Ising model on the rectangular lattice, with J₁, J₂, J₃, J₄ and J₆

The infinite rectangular lattice consists of the integer points (x, y), with metric R² = x² + 2y². Each site has a spin σ = ±1, and H = Σ J σᵢσⱼ, counting each pair once, with couplings labelled by symmetry class.

class | R² | example | pairs per site
1 | 1 | (0,0) to (1,0) | 1
2 | 2 | (0,0) to (0,1) | 1
3 | 3 | (0,0) to (1,1) | 2
4 | 4 | (0,0) to (2,0) | 1
6 | 8 | (0,0) to (0,2) | 1

Bound the ground-state energy per site, E₀, for (J₁, J₂, J₃, J₄, J₆) = (4, −1, −2, 3, 2), (3, 2, 2, 2, −1), (4, 1, 1, −1, 1), (−3, −1, 1, −1, 1), (−5, −3, 1, 2, −1), (−6, −2, −4, 1, 1), (3, 1, −1, 1, 1) and (−3, 1, 1, 1, 1).

With spatial averages C = ⟨σᵢσⱼ⟩, the energy per site is E = J₁C₁ + J₂C₂ + 2J₃C₃ + J₄C₄ + J₆C₆. An inequality that holds in every state of a small cluster can be averaged over all the cluster's symmetry images. That makes it a linear constraint on these moments in any configuration, periodic or not. Below, a, b, c, … are the values on a cluster's sites, in order, and brackets give the classes of their pairs. Each step adds a constraint that the last optimum violates, and minimizes E again. The steps were picked from a wider search, with the final certificate known.

For (4, −1, −2, 3, 2), E = 4C₁ − C₂ − 4C₃ + 3C₄ + 2C₆. Term by term, E ≥ −14 at the moments (C₁, C₂, C₃, C₄, C₆) = (−1, 1, 1, −1, −1).
On the triangle a (0,0), b (1,1), c (0,2) [ab, bc in class 3; ac in 6], ⟨(a−b+c)²⟩ = 3 − 4C₃ + 2C₆ ≥ 1, as the sum is odd, so L₁ = 1 − 2C₃ + C₆ ≥ 0. It was −2 at the last optimum; now linear programming gives E ≥ −10 at (−1, 1, 1, −1, 1).
On the straight row a (0,0), b (1,0), c (2,0) [ab, bc in 1; ac in 4], (a+b+c)² ≥ 1 gives L₂ = 1 + 2C₁ + C₄ ≥ 0. It was −2; now E ≥ −6 at (0, 1, 1, −1, 1).
On (0,0), (2,0), (1,1) [ac, bc in 3; ab in 4], (a+b−c)² ≥ 1 gives L₃ = 1 − 2C₃ + C₄ ≥ 0. It was −2, but (0, 1, 0, −1, −1) still reaches −6.
On (0,0), (0,1), (0,2) [ab, bc in 2; ac in 6], (a−b+c)² ≥ 1 gives L₄ = 1 − 2C₂ + C₆ ≥ 0. It was −2; now E ≥ −5 at (0, 0, 0, −1, −1).
The certificate is E + 5 = (3/2)L₁ + 2L₂ + (1/2)L₃ + (1/2)L₄ + (1/2)(1 + C₄), in which no term is negative. From above, a search of periodic cells suggests σ = −1 only where x − y ≡ 0, 1 mod 4 (4-site cell). Per cell 2 of 4, 2 of 4, 4 of 8, 4 of 4 and 4 of 4 pairs are antiparallel, which matches the optimum, so E₀ = −5.
Relative to the ordering energy (a uniformly random configuration’s energy minus this one’s), 5, the gap went 180%, 100%, 20%, 20%, 0, and dropping one constraint reopens it to 40% (L₁), 80% (L₂), 20% (L₃) or 20% (L₄). For general couplings the multipliers are (J₂ + 2J₆)/2 on L₁, J₁/2 on L₂, (−J₂ − 2J₃ − 2J₆)/2 on L₃, −J₂/2 on L₄ and (J₂ + 2J₃ + 2J₄ + 2J₆ − J₁)/2 on (1 + C₄). Varying J₃ alone, the proof holds for −5/2 ≤ J₃ ≤ −3/2.

For (3, 2, 2, 2, −1), E = 3C₁ + 2C₂ + 4C₃ + 2C₄ − C₆. With L₁ to L₄, E ≥ −9 at (0, −1, −1, −1, 1).
On the sites of L₃, (a+b+c)² ≥ 1 gives L₅ = 1 + 2C₃ + C₄ ≥ 0. It was −2; now E ≥ −8 at (−1, −1, −1, 1, 1).
On (0,0), (1,0), (0,1) [ab in 1; ac in 2; bc in 3], (a+b+c)² ≥ 1 gives L₆ = 1 + C₁ + C₂ + C₃ ≥ 0. It was −2; now E ≥ −5 at (0, −1, 0, −1, 1).
The certificate is E + 5 = (3/4)L₂ + (5/4)L₅ + (3/2)L₆ + (1/2)(1 + C₂) + (1 − C₆). Take σ = −1 only where x + 2y ≡ 0, 1 mod 4 (4-site cell). Per cell 2 of 4, 4 of 4, 4 of 8, 4 of 4 and 0 of 4 pairs are antiparallel, which matches the optimum, so E₀ = −5.
Relative to the ordering energy, 5, the gap went 80%, 60%, 0, and dropping one constraint reopens it to 20% (L₂), 40% (L₅) or 60% (L₆). The simpler choice of σ = −1 only where x ≡ 0 mod 2 (2-site cell) has moments (−1, 1, −1, 1, 1), so the certificate's nonzero term is 1 + C₂ = 2, and it lies (1/2)·2 = 1 above the lower bound.

For (4, 1, 1, −1, 1), E = 4C₁ + C₂ + 2C₃ − C₄ + C₆. With L₁ to L₆, E ≥ −6 at (−1, 0, 0, 1, −1).
The certificate is E + 6 = (1/2)L₄ + 2L₆ + 2(1 + C₁) + (1 − C₄) + (1/2)(1 + C₆). Take σ = −1 only where 2x + y ≡ 0, 1 mod 4 (4-site cell). Per cell 4 of 4, 2 of 4, 4 of 8, 0 of 4 and 4 of 4 pairs are antiparallel, which matches the optimum, so E₀ = −6.
Relative to the ordering energy, 6, dropping one constraint reopens the gap to 17% (L₄) or 50% (L₆). As C₂ = −(1/2)L₄ + (1/2)(1 + C₆), any configuration within ε of E₀ has −ε ≤ C₂ ≤ ε.

For (−3, −1, 1, −1, 1), E = −3C₁ − C₂ + 2C₃ − C₄ + C₆. With L₁ to L₆, E ≥ −7 at (1, 0, −1, 1, −1).
On the sites of L₆, (b+c−a)² ≥ 1 gives L₇ = 1 − C₁ − C₂ + C₃ ≥ 0. It was −1; now E ≥ −6 at (1, −1, −1, 1, −1).
On the sites of L₄, (a+b+c)² ≥ 1 gives L₈ = 1 + 2C₂ + C₆ ≥ 0. It was −2; now E ≥ −5 at (1, 0, 0, 1, −1).
The certificate is E + 5 = 2L₇ + (1/2)L₈ + (1 − C₁) + (1 − C₄) + (1/2)(1 + C₆). Take σ = −1 only where y ≡ 0, 1 mod 4 (4-site cell). Per cell 0 of 4, 2 of 4, 4 of 8, 0 of 4 and 4 of 4 pairs are antiparallel, which matches the optimum, so E₀ = −5.
Relative to the ordering energy, 5, the gap went 40%, 20%, 0, and dropping one constraint reopens it to 40% (L₇) or 20% (L₈). For general couplings the multipliers are 2J₃ on L₇, (J₂ + 2J₃)/2 on L₈, −J₁ − 2J₃ on (1 − C₁), −J₄ on (1 − C₄) and (2J₆ − J₂ − 2J₃)/2 on (1 + C₆). Varying J₃ alone, the proof holds for 1/2 ≤ J₃ ≤ 3/2. Above 3/2 the structure is beaten by σ = −1 only where y ≡ 0 mod 2 (2-site cell), with moments (1, −1, −1, 1, 1).

For (−5, −3, 1, 2, −1), E = −5C₁ − 3C₂ + 2C₃ + 2C₄ − C₆. With L₁ to L₈, E ≥ −8 at (1, 0, 0, −1, 1).
On the sites of L₂, (a−b+c)² ≥ 1 gives L₉ = 1 − 2C₁ + C₄ ≥ 0. It was −2; now E ≥ −6 at (0, 1, 0, −1, 1).
The certificate is E + 6 = (1/4)L₅ + (3/2)L₇ + (7/4)L₉ + (3/2)(1 − C₂) + (1 − C₆). Take σ = −1 only where x ≡ 0, 1 mod 4 (4-site cell). Per cell 2 of 4, 0 of 4, 4 of 8, 4 of 4 and 0 of 4 pairs are antiparallel, which matches the optimum, so E₀ = −6.
Relative to the ordering energy, 6, the gap went 33%, 0, and dropping one constraint reopens it to 50% (L₇) or 33% (L₉). Dropping just L₅ costs nothing. The simpler choice of σ = +1 everywhere has moments (1, 1, 1, 1, 1), so the certificate's nonzero term is L₅ = 4, and it lies (1/4)·4 = 1 above the lower bound.

For (−6, −2, −4, 1, 1), E = −6C₁ − 2C₂ − 8C₃ + C₄ + C₆. With L₁ to L₉, E ≥ −14 at (1, 1, 1, 1, 1).
The certificate is E + 14 = L₁ + L₃ + 6(1 − C₁) + 2(1 − C₂) + 4(1 − C₃). Take σ = +1 everywhere. Per cell 0 of 1, 0 of 1, 0 of 2, 0 of 1 and 0 of 1 pairs are antiparallel, which matches the optimum, so E₀ = −14.
As C₄ = 1 + L₃ − 2(1 − C₃), and C₄ ≤ 1 always, any configuration within ε of E₀ has 1 − (1/2)ε ≤ C₄ ≤ 1.

For (3, 1, −1, 1, 1), E = 3C₁ + C₂ − 2C₃ + C₄ + C₆. With L₁ to L₉, E ≥ −4 at (−1, −1, 1, 1, 1).
The certificate is E + 4 = L₁ + L₂ + (1 + C₁) + (1 + C₂). Take σ = −1 only where x + y ≡ 0 mod 2 (2-site cell). Per cell 2 of 2, 2 of 2, 0 of 4, 0 of 2 and 0 of 2 pairs are antiparallel, which matches the optimum, so E₀ = −4.
Relative to the ordering energy, 4, dropping one constraint reopens the gap to 25% (L₁) or 25% (L₂). For general couplings the multipliers are J₆ on L₁, J₄ on L₂, J₁ − 2J₄ on (1 + C₁), J₂ on (1 + C₂) and −2J₃ − 2J₆ on (1 − C₃). Varying J₂ alone, the proof holds for J₂ ≥ 0. Below 0 the structure is beaten by σ = −1 only where 2x + y ≡ 0, 1 mod 4 (4-site cell), with moments (−1, 0, 0, 1, −1).

For (−3, 1, 1, 1, 1), E = −3C₁ + C₂ + 2C₃ + C₄ + C₆. With L₁ to L₉, E ≥ −4 at (1, −1, −1, 1, 1).
The certificate is E + 4 = (1/2)L₅ + L₇ + L₈ + (1/2)L₉ + (1 − C₁). Take σ = −1 only where y ≡ 0 mod 2 (2-site cell). Per cell 0 of 2, 2 of 2, 4 of 4, 0 of 2 and 0 of 2 pairs are antiparallel, which matches the optimum, so E₀ = −4.
Relative to the ordering energy, 4, dropping one constraint reopens the gap to 25% (L₇), 50% (L₈) or 25% (L₉). Dropping just L₅ costs nothing. As C₃ = −1 + (1/2)L₅ − (1/2)L₉ + (1 − C₁), and C₃ ≥ −1 always, any configuration within ε of E₀ has −1 ≤ C₃ ≤ −1 + ε.

The searches whose results were kept took 0.6 s.